Bounds on BeLiHe⁷⁺ (line with spacings R and 2R, R = 0.8 bohr) carried over from other molecules

Two electrons move in the continuum around fixed nuclei: Be, He and Li lie on a line in that order, with spacings R and 2R, where R = 0.8. In atomic units Ĥ = h₁ + h₂ + 1/r₁₂, with h = −∇²/2 − 4/r_Be − 2/r_He − 3/r_Li. Energies omit the nuclear repulsion, 8/0.8 + 6/1.6 + 12/2.4 = 18.75. The point group is C∞v, of whose rotations about the z axis only multiples of 45° are used to sort the states. How well do certified results for other charges and sizes bound the energy E of its lowest singlet and triplet, with no new integral?

Bounds are rounded outwards (lower ones down, upper ones up), with L/κ and its weighted sum rounded down and the cost of missing charge up. Percentages come from the printed numbers.

Let another molecule have the certified lower bound L, and fit on some of these centres when enlarged κ times. Scaling gives κT − ΣZ/r + 1/r₁₂ ≥ L/κ with its charges Z, where T is the kinetic energy. From a library of solved molecules of comparable charge and size, a linear program picks some, with weights w that use no more repulsion than Ĥ has (Σw ≤ 1), and leave a share t = 1 − Σwκ ≥ 0 of T. If charges totalling z are missing once w is rounded down, they and tT are bounded like a hydrogenic atom, which costs z²/t for singlets and 5z²/(8t) for triplets. Then E is at least Σ wL/κ less that cost. Each row names a molecule, its charges and the centres that it is put on, and κ is the first two centres' distance here over that in the molecule (rounded up if irrational).

singlets of diatomics | L | κ | Z at Be | Z at He | Z at Li | L/κ | w
Li₂⁴⁺ (3, 3) on Be, He | −13.512 | 0.8/1.25 = 0.64 | 3 | 3 | 0 | −21.113 | 0.5
Be₂⁶⁺ (4, 4) on Be, Li | −18.805 | 2.4/2.5 = 0.96 | 4 | 0 | 4 | −19.589 | 1/24
C₂¹⁰⁺ (6, 6) on He, Li | −44.857 | 1.6/1.25 = 1.28 | 0 | 6 | 6 | −35.045 | 1/12
N₂¹²⁺ (7, 7) on Be, Li | −57.682 | 2.4/1.5 = 1.6 | 7 | 0 | 7 | −36.052 | 1/3
weighted sum |  | 1 | 4 | 2 | 3 | −26.3105 | 23/24

No charge is missing, so E ≥ −26.3105.

singlets of up to three centres | L | κ | Z at Be | Z at He | Z at Li | L/κ | w
Li₂He⁶⁺ (3, 2, 3) on Be, He, Li | −13.951 | 0.8/1 = 0.8 | 3 | 2 | 3 | −17.439 | 5/7
BeLiH⁶⁺ (4, 1, 3) on Be, He, Li | −17.704 | 0.8/1 = 0.8 | 4 | 1 | 3 | −22.130 | 1/7
FC¹³⁺ (9, 6) on Be, He | −107.442 | 0.8/0.4 = 2 | 9 | 6 | 0 | −53.721 | 1/14
FC¹³⁺ (9, 6) on Be, Li | −87.565 | 2.4/1 = 2.4 | 9 | 0 | 6 | −36.486 | 1/14
weighted sum |  | 1 | 4 | 2 | 3 | −22.0613 | 1

No charge is missing, so E ≥ −22.0613. From above, the library's best singlet trial function for this shape, that of LiHe₂⁵⁺ (3, 2, 2) on Be, He, Li, with κ = 0.8, has T ≤ 7.070, 1/r₁₂ ≤ 1.434 and Σ1/r ≥ 4.866 at Be, 2.778 at He and 0.747 at Li, so E ≤ 7.070/0.8² + (1.434 − 4·4.866 − 2·2.778 − 3·0.747)/0.8 ≤ −21.236.

triplets of diatomics | L | κ | Z at Be | Z at He | Z at Li | L/κ | w
LiHe³⁺ (3, 2) on He, Li | −7.841 | 1.6/3 = 8/15 | 0 | 3 | 2 | −14.702 | 0.125
Li₂⁴⁺ (3, 3) on Be, He | −12.860 | 0.8/1.25 = 0.64 | 3 | 3 | 0 | −20.094 | 0.468
BeLi⁵⁺ (4, 3) on He, Li | −15.518 | 1.6/2 = 0.8 | 0 | 4 | 3 | −19.398 | 0.009
NB¹⁰⁺ (7, 5) on He, Li | −45.865 | 1.6/1.25 = 1.28 | 0 | 7 | 5 | −35.833 | 0.025
N₂¹²⁺ (7, 7) on Be, Li | −57.681 | 2.4/1.5 = 1.6 | 7 | 0 | 7 | −36.051 | 0.37
weighted sum |  | 18701/18750 | 3.994 | 1.99 | 2.992 | −25.6511 | 0.997

With z = 0.006 + 0.01 + 0.008 and t = 49/18750, E ≥ −25.6511 − 0.1378 = −25.7889.

triplets of up to three centres | L | κ | Z at Be | Z at He | Z at Li | L/κ | w
Li₃⁷⁺ (3, 3, 3) on Be, He, Li | −17.913 | 0.8/0.8 = 1 | 3 | 3 | 3 | −17.913 | 0.5
BLiH⁷⁺ (5, 1, 3) on Be, He, Li | −21.858 | 0.8/0.8 = 1 | 5 | 1 | 3 | −21.858 | 0.5
weighted sum |  | 1 | 4 | 2 | 3 | −19.8855 | 1

No charge is missing, so E ≥ −19.8855. From above, the library's best triplet trial function for this shape, that of LiHeH⁴⁺ (3, 1, 2) on Be, He, Li, with κ = 0.64, has T ≤ 6.387, 1/r₁₂ ≤ 0.285 and Σ1/r ≥ 3.264 at Be, 1.272 at He and 2.204 at Li, so E ≤ 6.387/0.64² + (0.285 − 4·3.264 − 2·1.272 − 3·2.204)/0.64 ≤ −18.667.

Solving this system directly shows the losses. In brackets is each bound's distance from the direct upper bound, relative to the ionization energy (the ion's ground energy, from a separate trial function, less this level's upper bound: −11.894 + 21.532 = 9.638 for ¹Σ⁺, −11.894 + 18.984 = 7.090 for ³Σ⁺):

spin | direct enclosure | direct, without electron repulsion | carried lower bounds | carried upper bound
singlet | [−21.5326604, −21.5326283] | −23.808 (24%) | −26.3105 (50%), −22.0613 (5.5%) | −21.236 (3.1%)
triplet | [−18.984468, −18.984106] | −19.565 (8.2%) | −25.7889 (96%), −19.8855 (13%) | −18.667 (4.5%)

The carried bounds alone put the triplet at least 1.3505 above the singlet.